The saturation field of the Hubbard model on a chain with pentagons and five sites per cell

Spin-½ electrons move on an infinite one-dimensional lattice with sites A, B, C, D and E in each cell. Each cell's bonds, with the far end's cell offset in brackets, are of four types:
  α: A–C, D–E
  β: B–C, D–B(1)
  γ: C–D
  δ: C–D(1)
Coordination numbers are 1 for A and E, 2 for B, and 4 for C and D.

  H = −Σ_bonds t T_ij + Σ_sites U d_i,

with T_ij = Σ_σ (c†_iσ c_jσ + h.c.), n_i = n_i↑ + n_i↓ and d_i = n_i↑ n_i↓. Here t = 1 and U = 2. There is n = 1 electron per site. A field adds −ω times the total Sᶻ. What is the least ω = ω_c at which the state with all spins up is a ground state?

Bounds are rounded outwards (lower ones down, upper ones up), and Lanczos's values of Δ up. Percentages come from the printed bounds.

A lower bound on ω_c. The polarized state cannot hop, and is an eigenstate of H with energy 0 per site. If one flipped spin changes H by Δ, a dilute gas of them wins for ω < −Δ. Apply S⁻_C − S⁻_D, summed over the cells R with phase exp(ikR) at k = 0. Lanczos's recursion from this state has the diagonal elements 0, 2, 56/29, ≈2.0953, ≈2.0128 and squared couplings 12, 29/3, 19012/2523, ≈5.8586. Numbers marked ≈ are rounded from exact fractions, which the later steps use. Two vectors give Δ = 1 − √(1 + 12) ≤ −2.6055, and further ones −3.3759, −3.6117 and −3.6739.
A larger basis has every configuration, up to translation, that H reaches in a few steps from a flip within one site. With 149 of them, the lowest Δ is about −3.722 at k = 0, −3.739 at π/6, −3.752 at π/3, −3.708 at π/2, −3.587 at 2π/3, −3.389 at 5π/6 and −3.195 at π. At k = π/3 the proved bounds are:
steps | configurations | ω_c is at least
1 | 17 | 2.6553
2 | 43 | 3.4234
3 | 81 | 3.6634
4 | 115 | 3.7276
6 | 181 | 3.7618
9 | 281 | 3.7695
12 | 381 | 3.7703
The flip can also fall apart. A hole at k = π/3 changes H by at most −2.5576, and a distant down electron at k = 0 by at most −1.0000, so ω_c ≥ 3.5576, which is no better.

An upper bound. Spread the terms of one cell of H − ωSᶻ − μ Σ n_i over equivalent places in a cluster operator h, or in several (I, II, …). The whole is then a positive sum of symmetric copies of these, so if all spins up is lowest in each, it is an exact ground state. The table has the least ω for which this was proved, with each type of term's total shared equally and with the shares optimized. In equal sharing, each of several clusters counts once for every symmetric copy that it has per cell. The equivalent sites are A ~ E and C ~ D. Sites are named by position, so B1 is site B of cell 1.
row | sites | bonds | equal weights | optimized | excess over 3.7703 | seconds
(a) | C0 D0; A0 C0; B0 C0; C0 D1 | 1γ; 1α; 1β; 1δ | 7.063 | 4.968 | 32% | 0.1
(b) | A0 C0 D0; B0 C0 D1 | 1α 1γ; 1β 1δ | 5.827 | 4.825 | 28% | 0.2
(c) | A0 B0 C0; C0 D0 D1 | 1α 1β; 1γ 1δ | 5.898 | 4.730 | 25% | 0.2
(d) | A0 C0 D0 B1; A0 C0 D1 E1 | 1α 1β 1γ; 2α 1δ | 5.797 | 4.806 | 27% | 0.4
(e) | A0 B0 C0 D0; A0 C0 D1 E1 | 1α 1β 1γ; 2α 1δ | 5.797 | 4.792 | 27% | 0.4
(f) | A0 C0 D0 B1 D1 | 1α 1β 1γ 1δ | 5.179 | 4.613 | 22% | 0.2
(g) | A0 B0 C0 D0 D1 | 1α 1β 1γ 1δ | 6.153 | 4.581 | 22% | 0.2
(h) | A0 C0 D0 B1 C1 D1 | 1α 2β 2γ 1δ | 5.057 | 4.097 | 8.7% | 0.6
(i) | C0 C1 D1 E1 B2 C2 | 1α 2β 1γ 1δ | 6.334 | 4.477 | 19% | 0.7
(j) | A0 C0 D0 B1 C1 D1 E1 | 2α 2β 2γ 1δ | 4.850 | 4.081 | 8.2% | 2
(k) | C0 A1 C1 D1 E1 B2 C2 | 2α 2β 1γ 1δ | 5.944 | 4.468 | 19% | 3

Row (a), with sites numbered from 1 as listed, has bonds γ 12 in I, α 12 in II, β 12 in III and δ 12 in IV. At ω = 4.97 and μ = 1, take
  h on I = −T_12 + 2.195(d_1 + d_2)/2 − 1.645(n_1 + n_2)/2 − 3.051(Sᶻ_1 + Sᶻ_2)/2.
  h on II = −2 T_12 + 4 d_1 − 0.039 d_2 − 2 n_1 + 0.02 n_2 − 9.94 Sᶻ_1 − 1.189 Sᶻ_2.
  h on III = −2 T_12 + 2 d_1 − 0.351 d_2 − n_1 + 0.175 n_2 − 4.97 Sᶻ_1 − 2.649 Sᶻ_2.
  h on IV = −T_12 + 2.195(d_1 + d_2)/2 − 0.55(n_1 + n_2)/2 − 3.051(Sᶻ_1 + Sᶻ_2)/2.
All spins up has −3.1705, −7.5445, −4.6345 and −2.0755. With Sᶻ lower by ½, 1, 3/2, … the lowest levels exceed that by about 0.04, 0.0003, 1.56, 3.05 on I; 0.0006, 0.002, 7.02, 11.13 on II; 0.0005, 0.002, 4.13, 7.62 on III; 0.04, 0.0003, 1.56, 3.05 on IV. So ω_c ≤ 4.97. The table's 4.968 has a separate certificate, not shown, with less rounded coefficients.

Row (b) has bonds α 12, γ 23 in I and β 12, δ 23 in II. At ω = 4.83 and μ = 1, take
  h on I = −2 T_12 − T_23 + 4 d_1 + 1.832 d_2 − 0.588 d_3 − 2 n_1 − 0.916 n_2 + 0.294 n_3 − 9.66 Sᶻ_1 − 2.841 Sᶻ_2 − 1.749 Sᶻ_3.
  h on II = −2 T_12 − T_23 + 2 d_1 + 2.971 d_2 − 0.215 d_3 − n_1 − 1.486 n_2 + 0.108 n_3 − 4.83 Sᶻ_1 − 3.534 Sᶻ_2 − 1.536 Sᶻ_3.
All spins up has −9.747 and −7.328. The levels exceed that by about 0.007, 0.003, 1.64, 3.33, 10.18, 14.25 on I; 0.13, 0.003, 1.28, 2.46, 6.80, 9.90 on II. So ω_c ≤ 4.83. The table's 4.825 has a separate certificate.

Row (g) has bonds α 13, β 23, γ 34, δ 35. At ω = 4.59 and μ = 1, take
  h = −2 T_13 − 2 T_23 − T_34 − T_35 + 4 d_1 + 2 d_2 + 3.208 d_3 + 0.396 d_4 + 0.396 d_5 − 2 n_1 − n_2 − 1.604 n_3 − 0.198 n_4 − 0.198 n_5 − 9.18 Sᶻ_1 − 4.59 Sᶻ_2 − 6.175 Sᶻ_3 − 1.502 Sᶻ_4 − 1.503 Sᶻ_5.
All spins up has −16.475. The levels exceed that by about 0.18, 0.007, 0.84, 1.47, 3.19, 4.34, 8.54, 11.56, 18.10, 22.95. So ω_c ≤ 4.59. The table's 4.581 has a separate certificate.

Row (h) has bonds α 12, β 34 45, γ 23 56, δ 26. At ω = 4.1 and μ = 0.931, take
  h = −2 T_12 − 1.004 T_34 − 0.996 T_45 − 0.508 T_23 − 0.492 T_56 − T_26 + 4 d_1 + 2 d_4 + 1.536 d_2 + 0.644 d_3 + 0.573 d_5 + 1.247 d_6 − 1.862 n_1 − 0.931 n_4 − 0.766 n_2 − 0.267 n_3 − 0.228 n_5 − 0.601 n_6 − 8.2 Sᶻ_1 − 4.1 Sᶻ_4 − 3.214 Sᶻ_2 − 1.514 Sᶻ_3 − 1.509 Sᶻ_5 − 1.963 Sᶻ_6.
All spins up has −14.905. The levels exceed that by about 0.06, 0.002, 0.06, 0.50, 1.19, 1.94, 3.80, 5.30, 8.48, 10.77, 16.71, 20.50. So ω_c ≤ 4.1. The table's 4.097 has a separate certificate.

Row (j) is best, and equal weights reach only 4.85. Result: 3.7703 ≤ ω_c ≤ 4.081. So no larger complex can lie more than 0.3107 per flip below the best of the trial states. The upper bound comes from row (j), by a separate certificate that is not shown.